Lowest level of a polyomino of 16 squares with hard, attractive and free walls

· · A B · ·
C D E F G H
I J K · · ·
L M N · · ·
· O P · · ·

In the union of these 16 unit squares, a particle has the energy ∫|∇ψ|² + ∮αψ², so that ∂ψ/∂n + αψ = 0 on the boundary. Here α = 0 (free, or Neumann) along the top of CD; α = −0.5 along the left of A; and α = ∞ (hard, ψ = 0) on every other wall. Bound the lowest eigenvalue λ, in the continuum, and decide its sign. Then bound the probabilities of some well-occupied squares.

Bounds, including those on probabilities, are rounded outwards (lower ones down, upper ones up). Gaps and the probabilities' ranges come from the printed numbers.

Along a straight run of squares, the energy per unit probability is at least the lowest level of an interval with the same length and end coefficients.

direction | runs | length | α at the ends | level ≥
along x | AB | 2 | −0.5, ∞ | 0
along x | CDEFGH | 6 | ∞, ∞ | 0.274
along x | IJK, LMN | 3 | ∞, ∞ | 1.096
along x | OP | 2 | ∞, ∞ | 2.467
along y | AEKNP | 5 | ∞, ∞ | 0.394
along y | BF | 2 | ∞, ∞ | 2.467
along y | CIL | 3 | 0, ∞ | 0.274
along y | DJMO | 4 | 0, ∞ | 0.154
along y | G, H | 1 | ∞, ∞ | 9.869

No square's two runs are cheaper than A's, so slicing gives λ ≥ 0.394.

From above, try a piecewise bilinear ψ with these corner values:

 ·  ·  0  0  0  ·  ·
 0 20 18  8  0  0  0
 0 18 19  0  0  0  0
 0 12 12  0  ·  ·  ·
 0  0  5  0  ·  ·  ·
 ·  0  0  0  ·  ·  ·

Summed over A to P, ∫|∇ψ|² = (1264 + 256 + 2176 + 12 + 1416 + 256 + 0 + 0 + 1440 + 256 + 1564 + 576 + 604 + 556 + 100 + 100)/6 = 5288/3 and ∫ψ² = (2128 + 256 + 4336 + 12660 + 5244 + 256 + 0 + 0 + 2736 + 8500 + 2932 + 576 + 2188 + 916 + 100 + 100)/36 = 10732/9. The integral of ψ² is 108 where α = −0.5. So λ ≤ 7689/5366 ≤ 1.433.

Hersch's method gives each shared edge its own number p, and adds p∫ψ² over that edge to the energy on one side and −p∫ψ² on the other, which changes nothing in total. Each square then separates into intervals with these Robin coefficients at their ends (α at walls), and λ is at least the lowest square's level. The table gives each interval's two coefficients and its ground state, with rounded constants and coordinates measured within the square, and adds up the exact levels, each rounded down.

square | x ends: ground state | y ends: ground state | level ≥
A | (−0.5, 0.9): sinh(0.210(1−x) + 0.24) | (−0.53, ∞): sin(1.13(1−y)) | −0.045 + 1.284 = 1.239
B | (−0.9, ∞): sin(0.542(1−x)) | (−0.66, ∞): sin(0.976(1−y)) | 0.294 + 0.953 = 1.247
C | (∞, −0.64): sin(1.00x) | (0.23, 0): cos(0.462(1−y)) | 1.005 + 0.213 = 1.218
D | (0.64, 0.49): cos(1.01x − 0.56) | (0.21, 0): cos(0.443(1−y)) | 1.027 + 0.196 = 1.223
E | (−0.49, 1.59): sin(0.484(1−x) + 0.30) | (0.55, 0.53): cos(0.995y − 0.51) | 0.233 + 0.989 = 1.222
F | (−1.59, 2.94): sinh(1.55(1−x) + 0.58) | (∞, 0.66): sin(1.90y) | −2.390 + 3.626 = 1.236
G | (−2.94, 2.95): sinh(2.94(1−x) + 3.2) | (∞, ∞): sin(πy) | −8.644 + 9.869 = 1.225
H | (−2.95, ∞): sinh(2.93(1−x)) | (∞, ∞): sin(πy) | −8.605 + 9.869 = 1.264
I | (∞, −0.64): sin(1.00x) | (0.63, −0.23): cos(0.474y − 0.93) | 1.005 + 0.224 = 1.229
J | (0.64, 0.43): cos(0.987x − 0.58) | (0.64, −0.21): cos(0.508y − 0.90) | 0.973 + 0.257 = 1.230
K | (−0.43, ∞): sin(1.24(1−x)) | (0.56, −0.55): sinh(0.545y + 2.1) | 1.527 − 0.298 = 1.229
L | (∞, −0.93): sin(0.455x) | (∞, −0.63): sin(1.02y) | 0.207 + 1.031 = 1.238
M | (0.93, 0.52): cos(1.12x − 0.69) | (1.62, −0.64): sinh(0.207y + 0.13) | 1.264 − 0.043 = 1.221
N | (−0.52, ∞): sin(1.14(1−x)) | (1.05, −0.56): sinh(0.290y + 0.28) | 1.309 − 0.085 = 1.224
O | (∞, 0.49): sin(1.83x) | (∞, −1.62): sinh(1.45y) | 3.356 − 2.107 = 1.249
P | (−0.49, ∞): sin(1.18(1−x)) | (∞, −1.05): sinh(0.389y) | 1.382 − 0.152 = 1.230

Hence λ ≥ 1.218, set by C. Subdividing tightens this. Each row below uses the optimal p on its grid for the lower bound, and Rayleigh–Ritz with piecewise biquadratic functions for the upper one. The best trial state's kinetic energy is 1.31. Graded parts grow as 1:3:5:… from both ends.

parts per side | numbers p | functions | lower | upper | gap/kinetic energy | time
1 | 21 | 48 | 1.226 | 1.278 | 4.0% | 7 ms
2 equal | 106 | 224 | 1.244 | 1.272 | 2.1% | 20 ms
4 graded | 468 | 960 | 1.2592 | 1.2682 | 0.69% | 40 ms
8 graded | 1960 | 3968 | 1.2648 | 1.2677 | 0.22% | 0.1 s
16 graded | 8016 | 16128 | 1.26673 | 1.26752 | 0.060% | 0.7 s

The attraction is too weak to pull λ below zero, which slicing is the first to prove.

Add a potential ±v where the ground state has probability P. As a trial state it gives λ(±v) ≤ λ ± vP, so with λ ≤ 1.26752, Hersch's lower bounds on λ(+v) and λ(−v) confine P.

place | v | λ(+v) ≥ | λ(−v) ≥ | proved range of P | best trial state
D | 0.2 | 1.32481 | 1.20426 | 28.6% to 31.7% | 30.2%
J | 0.2 | 1.30299 | 1.22754 | 17.7% to 20.0% | 18.9%
E | 0.2 | 1.29206 | 1.23858 | 12.2% to 14.5% | 13.3%
C | 0.2 | 1.28414 | 1.24705 | 8.3% to 10.3% | 9.3%